Resonant atoms and molecules on the edge-centred triangular lattice at filling 1

Each site of the infinite edge-centred triangular lattice (a B site divides each bond of a triangular lattice of A sites) holds any number of atoms a and molecules b, with n = n_a + 2n_b. An A site (1/4 of all) has 6 neighbours, and a B site has 2 neighbours.
H = −Σ_⟨ij⟩ K_ij + Σ u_i, with K_ij = a_i†a_j + ½b_i†b_j + h.c. and u = 4n(n − 1) + 4n_b − (b†a² + h.c.).
Bound e, the lowest energy per site at mean density ⟨n⟩ = 1.

Bounds and percentage ranges are rounded outwards (lower ends down, upper ends up). Gaps and other percentages come from the printed numbers.

Anderson's bound writes H as a sum of overlapping cluster Hamiltonians h, each at least its lowest level. A chemical potential handles the density: replacing u by v = u − 3.2n shifts e by −3.2. Each h conserves N = Σ n, so small N can be diagonalized (levels at or near the minimum are rounded down, to certified floors). For the tail of large N, h is bounded by a sum of one-site floors, since ±K_ij ≤ n_i + n_j, and b†a² + h.c. ≤ 4n_b + ¼n_a(n_a − 1) gives u ≥ −(15/4)n + (15/4)n².
A bond, from A to B, has h = −K₁₂ + (1/6)v₁ + ½v₂. On |0, b⟩, |0, a²⟩, |b, 0⟩, |a, a⟩, |a², 0⟩ it is [2.8, −½√2, −1/2, 0, 0; −½√2, 0.8, 0, −√2, 0; −1/2, 0, 14/15, 0, −(1/6)√2; 0, −√2, 0, −32/15, −√2; 0, 0, −(1/6)√2, −√2, 4/15]. For N = 0…4 the lowest levels are 0, −2.2, −3.2187, −3.203, −2.233. For whole n the floor is 0.625n² − (259/120)n ≥ 2n − 6.85 on A and 1.875n² − 4.475n ≥ 2n − 5.45 on B, so h ≥ 2N − 12.3, which is at least −2.3 from N = 5 on. So e ≥ 3.2 + 3/2 × (−3.2187) ≥ −1.629.

For the star of bonds around an A site, let h be u − 1.39n at the centre, plus the mean of 3u − 4.17n − 6K over its 6 neighbours. For N = 0…11 the lowest levels are 0, −3.517, −5.737, −7.453, −8.779, −9.732, −10.2716, −10.2725, −9.474, −7.981, −5.919, −3.344. For whole n the floor is 3.75n² − 11.14n ≥ 2.4n − 12.08 on the centre and 1.875n² − 3.57n ≥ 2.4n − 4.44 on each of 6 tips, so h ≥ 2.4N − 38.72, which is at least −9.92 from N = 12 on. The stars add up to H with u replaced by u − 1.39n, so e ≥ 1.39 + 1/4 × (−10.2725) ≥ −1.179.

Trial states bound e from above. The best Gutzwiller product of one-site states that was found has probabilities P(0), P(1), … ≈ 0.156, 0.566, 0.250, 0.027, 0.001, <0.001, … with |⟨a⟩| = 0.98 and |⟨b⟩| = 0.04 on A, and 0.166, 0.722, 0.109, 0.003, <0.001, … with |⟨a⟩| = 0.77 and |⟨b⟩| = 0.03 on B. From its unrounded amplitudes, on-site energy 1.339 and hopping −2.265 give e ≤ −0.926. Products of clusters of 2 and 1 sites, holding 1/6 of the bonds, give −0.941. Those of 3 and 1 sites, holding 1/3 of the bonds, give −0.957.

In the table, a cluster's bonds first have equal weights within a class, each with its share of its ends. Then each u, n and bond gets its own weight. The chemical potential is optimized for every entry. Sectors up to the listed N (lower for a row's smaller clusters) are certified one by one, on symmetric states, which hold the lowest level by Perron–Frobenius. Gaps from the reweighted bounds to −0.957 are relative to T = 2.27, the size of the hopping energy in the cluster product.
clusters | sites | N ≤ | states in the largest sector | e ≥ (equal) | e ≥ (reweighted) | gap | seconds
bonds | 2 | 18 | 385 | −1.628 | −1.628 | 30% | 0.3
pairs of adjacent bonds | 3, 3 | 8 | 158 | −1.407 | −1.333 | 17% | 0.3
hexagons | 6 | 15 | 78940 | −1.218 | −1.218 | 11% | 9
stars | 7, 3 | 17 | 24701 | −1.230 | −1.179 | 9.8% | 3

Once averaged over the lattice's symmetries, a state has the same ⟨n⟩, ⟨u⟩ and ⟨K⟩ throughout each class, and reweighting exploits that. The optimum of the equally weighted stars has these uncertified averages:
part | averages | its best share of the class's u or K
α: 1 A site of degree 6 | ⟨n⟩ = 1.16, ⟨u⟩ = 2.52 | 0.99
β: 6 B sites of degree 1 | ⟨n⟩ = 0.97, ⟨u⟩ = 0.77 | 0.99
6 bonds α–β | ⟨K⟩ = 1.57 | 0.99
γ: 1 B site of degree 2 | ⟨n⟩ = 0.91, ⟨u⟩ = 0.67 | 0.01
δ: 2 A sites of degree 1 | ⟨n⟩ = 1.05, ⟨u⟩ = 1.29 | 0.01
2 bonds γ–δ | ⟨K⟩ = 1.53 | 0.01
After reweighting, and leaving out any cluster whose bonds get almost no weight, ⟨u⟩ = 2.36 on A sites, ⟨u⟩ = 0.73 on B sites and ⟨K⟩ = 1.54 on bonds. Leaving the weights of n, of u or of the bonds unoptimized gives −1.196, −1.215 or −1.205. With all weights free, also making equivalent sites agree on every P(n) up to n = 4 adds nothing visible. Thus −1.179 ≤ e ≤ −0.957, and the Gutzwiller bound is too high by 1.3% to 12% of T.

With the hopping scaled by s, using reweighted pairs of adjacent bonds:
s | e ≥ | Gutzwiller e ≤
1/4 | −0.082 | 0.000
1/2 | −0.349 | −0.057
3/4 | −0.781 | −0.411
5/4 | −1.972 | −1.529
3/2 | −2.669 | −2.188
2 | −4.162 | −3.609
As e is concave in s, the true hopping energy at s = 1 is at least (−4.162 + 0.957)/1 = −3.205 and at most (−0.957 + 0.349)/0.5 = −1.216.